Do 6dπ and 6gγ cross in SiH¹⁴⁺?

An electron in ℝ³ has H = −½Δ − 14/r_A − 1/r_B in atomic units, with A and B fixed R apart. In ξ = (r_A+r_B)/R and η = (r_B−r_A)/R, the level 6dπ has axial angular momentum m = 1, 3 nodes in ξ and one node in η, and 6gγ has m = 4, one node in ξ and no node in η (the names are those of the united atom). Are their energies E(R) ever equal?

Bounds are rounded outwards (lower ones down, upper ones up). The column "apart by at least" and the percentage come from the printed bounds.

6dπ starts from charge 15's 6d as −25/8 − (5/36)R². 5pπ and 6dπ never cross, so at large R they end at −98/25 (n = 5 on A) and −49/18 (n = 6 on A), 6dπ with parabolic numbers n₁ = 3, n₂ = 1. There it is about −49/18 − 1/R + 9/(7R²).
6gγ starts from charge 15's 6g as −25/8 + 0.05892R². At large R, 6gγ becomes A's n = 6 parabolic state with n₁ = 1, n₂ = 0, at −49/18. There it is about −49/18 − 1/R + 9/(14R²).
These series put 6dπ lower at small R and 6gγ lower at large R.

With E = −2p²/R², 2r_Ar_B(H−E) is the sum of X = −∂(ξ²−1)∂ + m²/(ξ²−1) + p²(ξ²−1) − 15Rξ on ξ > 1 and Y = −∂(1−η²)∂ + m²/(1−η²) + p²(1−η²) − 13Rη on |η| < 1. 6dπ pairs X's fourth eigenvalue α with Y's second β, and 6gγ the second with the lowest. As α + β grows with p and vanishes at the level, a level is above a trial energy exactly when its α + β > 0 there. On Laguerre and Legendre series, X and Y are diagonal plus a sum of squares. Dropping the squares beyond a cut gives exact floors under α and β, and zeroing the coefficients beyond it gives ceilings.
At R = 0.5 and p = 0.624, 6dπ has α ≤ −6.436 and β ≤ 6.412, so α + β ≤ −0.024; 6gγ has α ≥ −19.94 and β ≥ 19.97, so α + β ≥ 0.03. So 6dπ < −2(0.624/0.5)² < 6gγ.
At R = 0.9 and p = 1.117, 6dπ has α ≥ −6.48 and β ≥ 6.50, so α + β ≥ 0.02; 6gγ has α ≤ −19.95 and β ≤ 19.90, so α + β ≤ −0.05. So 6gγ < −2(1.117/0.9)² < 6dπ.
Hence they cross between 0.5 and 0.9. At 0.9, cuts at N Laguerre and L Legendre terms give:
N | L | 6gγ | 6dπ | apart by at least | time
5 | 3 | [−3.11, −3.08] | [−4.22, −2.93] | overlap | 20 ms
6 | 5 | [−3.09, −3.08] | [−3.53, −3.07] | overlap | 20 ms
7 | 5 | [−3.09, −3.08] | [−3.21, −3.07] | overlap | 20 ms
8 | 5 | [−3.087, −3.086] | [−3.091, −3.075] | overlap | 20 ms
8 | 7 | [−3.08669, −3.08668] | [−3.07680, −3.07677] | 0.00988 | 20 ms

Bisecting [0.5, 0.9], with cuts that enclose each level to 1/30 of their difference before rounding:
R | 6dπ | 6gγ | lower | N, L (each the larger of the two levels')
0.7 | [−3.09925, −3.09923] | [−3.09997, −3.09996] | 6gγ | 9, 7
0.6 | [−3.1101, −3.1099] | [−3.1061, −3.1059] | 6dπ | 11, 6
0.65 | [−3.1048, −3.1047] | [−3.1031, −3.1030] | 6dπ | 10, 7
0.68 | [−3.10146, −3.10145] | [−3.10121, −3.10120] | 6dπ | 10, 7
0.69 | [−3.10035, −3.10034] | [−3.10060, −3.10058] | 6gγ | 9, 7
0.685 | [−3.1009001, −3.1009000] | [−3.1008987, −3.1008986] | 6dπ | 12, 8
0.688 | [−3.10058, −3.10056] | [−3.10072, −3.10071] | 6gγ | 10, 7
0.686 | [−3.100790, −3.100789] | [−3.100839, −3.100836] | 6gγ | 10, 8
A crossing lies in [0.685, 0.686], a range of 0.15%. The product RE falls as R grows, by the virial theorem, so the energy there is between 0.686×(−3.1008)/0.685 ≥ −3.1054 and 0.685×(−3.1009)/0.686 ≤ −3.0963, using long cuts for 6dπ's floor at 0.686 and its ceiling at 0.685.

There, uncertified, 6dπ has kinetic energy 3.025, ⟨ξ⟩ = 3.93 and ⟨η⟩ = 0.09 in its eigenfunctions of X and Y, and 6gγ has 3.059, 5.67 and 0.16, so the slopes differ by 0.034/0.685 ≈ 0.050.

Since RE falls, on a stretch [x, y] the difference 6dπ − 6gγ is at least (y × 6dπ's floor at y − x × 6gγ's ceiling at x)/y:
on [1.4902, 1.5], (1.4902×3.044 − 1.5×3.02)/1.5 ≥ 0.00411;
on [1.4805, 1.4902], (1.4805×3.044 − 1.4902×3.021)/1.4902 ≥ 0.00318;
on [1.4709, 1.4805], (1.4709×3.045 − 1.4805×3.021)/1.4805 ≥ 0.00425;
on [1.4615, 1.4709], (1.4615×3.046 − 1.4709×3.022)/1.4709 ≥ 0.00453;
on [1.4522, 1.4615], (1.4522×3.046 − 1.4615×3.023)/1.4615 ≥ 0.00361;
on [1.443, 1.4522], (1.443×3.047 − 1.4522×3.024)/1.4522 ≥ 0.00369;
on [1.4339, 1.443], (1.4339×3.048 − 1.443×3.024)/1.443 ≥ 0.00477;
on [0.9, 0.9012], (0.9×3.0866 − 0.9012×3.0767)/0.9012 ≥ 0.00579.
With 106 more such stretches, not shown, that excludes a crossing from 0.9 to 1.5.